Temple and Lehmann bounds for a Jaffe halo in the p wave

In the continuum in three dimensions, H = −½∇² + V(r) (ħ = 1, unit mass), with V(r) = −50 ln(1 + 1/r). Bound the lowest level E with ℓ = 1, using N-term polynomials in r times r² e^(−6r) or in r² times r² e^(−7r²) as reduced radial functions. Errors are relative to the binding energy.

Bounds are rounded outwards (lower ones down, upper ones up), and Temple's parameter ρ is rounded down. Errors and the gap come from the printed numbers.

Temple's bound, E ≥ ⟨H⟩ − σ²/(ρ − ⟨H⟩) with σ² = ⟨H²⟩ − ⟨H⟩², follows from (H − E)(H − ρ) ≥ 0. It needs a ρ above ⟨H⟩ and no higher than the rest of this sector's spectrum. Interval arithmetic shows V ≥ −20.47 − 17.25/r. That Coulomb potential, a constant plus ½[−b/r] with b = 34.5, adds ½[−b²/(2n + 4)²] to that constant for n nodes. It therefore has its second level at −20.47 + ½[−(34.5/6)²] ≈ −37.00, so take ρ = −37.1. For reference, node counting gives −48.3515509 < E < −48.3515508. The tables give the N-term Ritz upper bound, that state's variance and Temple bound, and Lehmann's lower bound. Brackets give errors from the middle of the node count's interval.

For u = r² e^(−6r), Hu/u = 12/r − 18 − 50 ln(1/r + 1). ⟨1/r⟩ = 3 and ⟨ln(1/r + 1)⟩ ≈ 1.3188691, so ⟨H⟩ ≈ −47.94346. The square is 144/r² − 432/r + 324 − 1200 ln(1/r + 1)/r + 1800 ln(1/r + 1) + 2500 ln²(1/r + 1), so ⟨H²⟩ ≈ 1728.000 − 1296.000 + 324.000 − 5432.724 + 2373.964 + 4651.639 ≈ 2348.879 and σ² ≈ 50.304. Temple subtracts 50.304/10.843 ≈ 4.639.
With u normalized and ru added, the matrices of 1, H and H² are S ≈ [[1, 0.416667], [0.416667, 0.208333]], H ≈ [[−47.9435, −19.9875], [−19.9875, −9.31603]] and G ≈ [[2348.88, 950.476], [950.476, 429.004]]. From the unrounded entries, Ritz's equation is λ² + 76.2627λ + 1357.72 ≈ 0. Lehmann's bound, the best Temple bound in the span, is the root below ρ of det(G − ρH − λ(H − ρS)), here λ² + 25.3254λ − 1175.10 ≈ 0.
N | Ritz | its σ² | its Temple bound | Lehmann
1 | −47.94 (0.85%) | 50.3 | −52.6 (8.8%) | −52.6 (8.8%)
2 | −47.94 (0.85%) | 49.4 | −52.5 (8.6%) | −49.21 (1.8%)
3 | −48.277 (0.15%) | 8.00 | −49.00 (1.3%) | −48.55 (0.41%)
4 | −48.3482 (0.0069%) | 0.207 | −48.367 (0.032%) | −48.3592 (0.016%)
6 | −48.35140 (0.00031%) | 0.0385 | −48.3549 (0.0069%) | −48.3527 (0.0024%)
8 | −48.3515483 (5.3×10⁻⁶%) | 0.00132 | −48.35167 (0.00025%) | −48.35166 (0.00023%)
At N = 8 (1.5 s), the Ritz state's innermost 1% of probability carries 85% of σ², and its outermost 1% carries 4%. The node count's ρ = −32.2 would take Lehmann's bound to −48.351621 (0.00015%).

For u = r² e^(−7r²), Hu/u = 35 − 98r² − 50 ln(1/r + 1). ⟨r²⟩ = 5/28 ≈ 0.17857143 and ⟨ln(1/r + 1)⟩ ≈ 1.3016639, so ⟨H⟩ ≈ −47.583195. The square is 1225 − 6860r² + 9604r⁴ − 3500 ln(1/r + 1) + 9800r² ln(1/r + 1) + 2500 ln²(1/r + 1), so ⟨H²⟩ ≈ 1225.000 − 1225.000 + 428.750 − 4555.824 + 2026.159 + 4405.018 ≈ 2304.103 and σ² ≈ 39.943. Temple subtracts 39.943/10.483 ≈ 3.810.
Adding r²u gives S ≈ [[1, 0.178571], [0.178571, 0.0446429]], H ≈ [[−47.5832, −8.46255], [−8.46255, −1.85423]] and G ≈ [[2304.1, 408.108], [408.108, 83.0876]]. From the unrounded entries, Ritz's equation is λ² + 74.9612λ + 1302.64 ≈ 0. Lehmann's is λ² + 68.7637λ + 892.787 ≈ 0.
N | Ritz | its σ² | its Temple bound | Lehmann
1 | −47.58 (1.6%) | 39.9 | −51.4 (6.3%) | −51.4 (6.3%)
2 | −47.58 (1.6%) | 40.1 | −51.5 (6.5%) | −51.4 (6.3%)
3 | −48.20 (0.31%) | 16.7 | −49.8 (3.0%) | −49.5 (2.4%)
4 | −48.22 (0.27%) | 14.6 | −49.6 (2.6%) | −49.4 (2.2%)
6 | −48.315 (0.076%) | 6.98 | −48.94 (1.2%) | −48.88 (1.1%)
8 | −48.336 (0.032%) | 3.93 | −48.69 (0.70%) | −48.66 (0.64%)
At N = 8 (2.0 s), the Ritz state's innermost 1% of probability carries 59% of σ², and its outermost 1% carries 4%.

With ρ = −37.1, the tables give at best −48.35166 ≤ E ≤ −48.3515483, a gap of 0.00023%.